The magnetization curve of the spin-½ Heisenberg diamond chain

Each cell n ∈ ℤ has spins aₙ, bₙ and cₙ of length ½ (ħ = 1), and

H = H₀ − h Sᶻ_total, with H₀ = Σₙ [aₙ·bₙ + aₙ·cₙ + bₙ·aₙ₊₁ + cₙ·aₙ₊₁ − 2 bₙ·cₙ].

Bound M, the ground state's Sᶻ per cell, for h ≥ 0.

Bounds on energies, M and h are rounded outwards (lower ones down, upper ones up). Widths come from the printed bounds.

Let e(h) be the ground-state energy per cell. At h = 1.75, the translates of

K = a₁·b₁ + a₁·c₁ + b₁·a₂ + c₁·a₂ − 2 b₁·c₁ − 0.875 aᶻ₁ − 0.875 aᶻ₂ − 1.75 bᶻ₁ − 1.75 cᶻ₁

add up to H. The sectors of K begin at 3.125 for total Sᶻ = −2 (1 state), −0.279 for −1 (4), −2.889 for 0 (6), −(29 + √305)/16 ≈ −2.90402 for 1 (4) and −2.125 for 2 (1). So e(1.75) ≥ −2.905.

Below, L ≤ e comes in the same way from clusters of up to ten spins, with the best added operator that cancels between translates. These are separate certificates, which are not printed, and L(1.75) = −2.8315 improves on the bound from K. A matrix-product state with ⟨H₀⟩ ≤ ε and magnetization m (both rounded safely) gives e ≤ U = ε − hm, rounded up. Reversing all spins shows that M ≥ 0 for h > 0. A ground state at h is a trial state at h′, so (h′ − h)M ≤ U(h) − L(h′), and the best h′ on each side gives the last column. A cluster certificate proves M = 1.5 for h > 3.001.

h | ε | m | U | L | proved M
0 | −1.954 | 0.5 | −1.954 | −1.9574 | within ±0.51
0.25 | −1.954 | 0.5 | −2.079 | −2.0814 | 0.486 to 0.502
0.5 | −1.954 | 0.5 | −2.204 | −2.2063 | 0.4932 to 0.5020
0.75 | −1.954 | 0.5 | −2.329 | −2.3313 | 0.4954 to 0.5025
1 | −1.954 | 0.5 | −2.454 | −2.4563 | 0.4968 to 0.5034
1.25 | −1.954 | 0.5 | −2.579 | −2.5814 | 0.4976 to 0.5050
1.5 | −1.954 | 0.5 | −2.704 | −2.7064 | 0.498 to 0.510
1.75 | −1.954 | 0.5 | −2.829 | −2.8315 | 0.49 to 0.74
2 | −1.5141 | 0.7388 | −2.9917 | −3.012 | 0.64 to 0.88
2.25 | −1.2524 | 0.8622 | −3.1923 | −3.211 | 0.72 to 1.02
2.5 | −0.9616 | 0.9845 | −3.4228 | −3.445 | 0.84 to 1.11
2.75 | −0.5703 | 1.1332 | −3.6866 | −3.698 | 0.96 to 1.26
3 | 0.50001 | 1.5 | −3.99999 | −4.00001 | 1.20 to 1.5
3.25 | 0.5 | 1.5 | −4.375 | −4.375 | 1.5

The trial energy −1.954 − 0.5h exceeds L(0) by at most 0.0034 and L(1.75) by at most 0.0025, so 0.5 − 0.0034/h ≤ M ≤ 0.5 + 0.0025/(1.75 − h) in between. For 0.4375 ≤ h ≤ 1.3125, this keeps M within 0.492 to 0.506, where 1/2 is 1/3 of saturation. The trial state at h = 0 has, averaged over n, ⟨aᶻₙ⟩ = −0.292, ⟨bᶻₙ⟩ = 0.396, ⟨cᶻₙ⟩ = 0.396, ⟨aₙ·bₙ⟩ = −0.363, ⟨aₙ·cₙ⟩ = −0.363, ⟨bₙ·aₙ₊₁⟩ = −0.363, ⟨cₙ·aₙ₊₁⟩ = −0.363 and ⟨bₙ·cₙ⟩ = 0.250.

At h = 1, the rows 0.25 and 1.75 give (−2.0814 + 2.454)/0.75 ≤ M ≤ (−2.454 + 2.8315)/0.75. That interval depends on the cluster (a run of sites in the order a₁, b₁, c₁, a₂, …) as follows.

best of up to three clusters of each length, by the sum of both L | L(0.25) | L(1.75) | M(1) | width, as a part of saturation | time
a₁…a₂ | −2.511 | −2.905 | 0 to 0.61 | 41% | 0.06 s
a₁…b₂ | −2.316 | −2.892 | 0.18 to 0.59 | 27% | 0.1 s
a₁…c₂ | −2.12501 | −2.877 | 0.43 to 0.57 | 9.3% | 0.1 s
a₁…a₃ | −2.104 | −2.855 | 0.466 to 0.535 | 4.6% | 0.2 s
a₁…b₃ | −2.093 | −2.843 | 0.481 to 0.519 | 2.5% | 0.6 s
a₁…c₃ | −2.0876 | −2.8376 | 0.488 to 0.512 | 1.6% | 1 s
first table (up to 10 spins) | −2.0814 | −2.8315 | 0.4968 to 0.5034 | 0.44% | 13 s

The rounded table can't prove an exactly flat plateau, but it limits how wide one can be. A state of magnetization M has ⟨H₀⟩ ≥ L + hM for every row of the first table. To be a ground state it must lie at or below every trial energy, which is possible only between the fields listed here for chosen values of M.

M | ⟨H₀⟩ ≥ | lowest h | highest h
0 | −1.9574 | 0 | (−1.954 + 1.9574)/0.5 ≤ 0.01
1/2 | −1.9563 | 0 | (−1.5141 + 1.9563)/(0.7388 − 0.5) ≤ 1.86
1 | −0.945 | (−0.945 + 1.2524)/(1 − 0.8622) ≥ 2.23 | (−0.5703 + 0.945)/(1.1332 − 1) ≤ 2.82